Consistent marginals for the spin-2 XX chain with rhombic anisotropy

Each site n ∈ ℤ has a spin Sₙ of length 2 (ħ = 1), and

H = Σₙ [SˣₙSˣₙ₊₁ + SʸₙSʸₙ₊₁ − [(Sˣₙ)² − (Sʸₙ)²]].

Bound the ground-state energy per site, e, by requiring a cluster's density matrix to look translation invariant.

Gaps and percentages come from the printed, rounded numbers.

On S₁S₂S₃, sharing each term equally among its copies gives

K = (1/2) (Sˣ₁Sˣ₂ + Sʸ₁Sʸ₂ + Sˣ₂Sˣ₃ + Sʸ₂Sʸ₃) − (1/3) [(Sˣ₁)² − (Sʸ₁)² + (Sˣ₂)² − (Sʸ₂)² + (Sˣ₃)² − (Sʸ₃)²],

whose translates add up to H. The sectors of K begin at −7.1756 for even parity of the number of steps down from all spins up and −7.1750 for odd. So e ≥ −7.1756 (bounds are verified and rounded outwards). Averaged over translations, the true state has the same reduced density matrix (marginal) on S₁S₂ and S₂S₃, and minimizing ⟨K⟩ under that condition raises the bound to −7.1546. To see what matters, each row below requires one more operator to have the same mean on all its copies in the cluster. Each was picked for its gain and simplicity, from up to 13 tried at that step. Any last rows that gained almost nothing are left out.

operator | copies' means in the previous optimal density matrix | e ≥ | part of the full gain so far
(Sˣₙ)² − (Sʸₙ)² | 3.15, 3.06, 3.15 | −7.1659 | 46%
(Sᶻₙ)² | 1.191, 1.238, 1.191 | −7.1551 | 98%

The multipliers of these conditions add terms that cancel between translates. Rounded, they give the certificate

K′ = 0.5 (Sˣ₁Sˣ₂ + Sʸ₁Sʸ₂) + 0.5 (Sˣ₂Sˣ₃ + Sʸ₂Sʸ₃) + 0.1 [(Sˣ₁)² − (Sʸ₁)²] − 1.2 [(Sˣ₂)² − (Sʸ₂)²] + 0.1 [(Sˣ₃)² − (Sʸ₃)²] − 0.2 (Sᶻ₁)² + 0.4 (Sᶻ₂)² − 0.2 (Sᶻ₃)².

The sectors of K′ begin at −7.1562 for even parity and −7.1561 for odd. So e ≥ −7.1562. The last row's −7.1551 uses the multipliers before rounding, and the full −7.1546 uses all the conditions, in separate certificates.

Matrix-product states of bond dimension χ give e ≤ −7.1496 (χ = 2) and −7.1500 (χ = 4 to 32). The best product state found has −7.1073, so the correlation energy is about 0.0427. The table's three lower bounds impose no condition, equal means for the terms of H, and equal marginals. The gap from the third to −7.1500 is given relative to the correlation energy.

cluster | states | no condition | terms of H | marginals | gap | time
S₁S₂ | 25 | −7.212 | −7.212 | −7.212 | 145% | 0.02 s
S₁S₂S₃ | 125 | −7.1756 | −7.1659 | −7.1546 | 11% | 0.07 s

Hence −7.1546 ≤ e ≤ −7.1500. The lower bound comes from the marginals on S₁S₂S₃, by a separate certificate that is not printed. On S₁S₂S₃, operators outside H close 71% of the gap left at −7.1659.

uncertified mean | optimum on 3 spins | trial state
SˣₙSˣₙ₊₁ + SʸₙSʸₙ₊₁ | −4.028 | −4.017
(Sˣₙ)² − (Sʸₙ)² | 3.126 | 3.133
(Sᶻₙ)² | 1.217 | 1.218

The optimum has entropy under 0.01 bits on S₁S₂S₃ but 1.06 on S₁S₂, a drop that no translation-invariant state can have.

With coefficient g on O = (Sˣₙ)² − (Sʸₙ)², equal marginals within S₁S₂S₃ and freshly optimized trial states with χ ≤ 16 give:

g | e ≥ | e ≤ | product state | gap | ⟨O⟩ at the optimum | in the trial state
−0.25 | −4.895 | −4.866 | −4.760 | 27% | 2.746 | 2.872
−0.5 | −5.619 | −5.606 | −5.534 | 18% | 2.990 | 3.023
−1 | −7.1546 | −7.1500 | −7.1073 | 11% | 3.126 | 3.133
−1.5 | −8.7318 | −8.7291 | −8.6992 | 9.0% | 3.176 | 3.178
−2 | −10.3269 | −10.3247 | −10.3020 | 9.7% | 3.202 | 3.203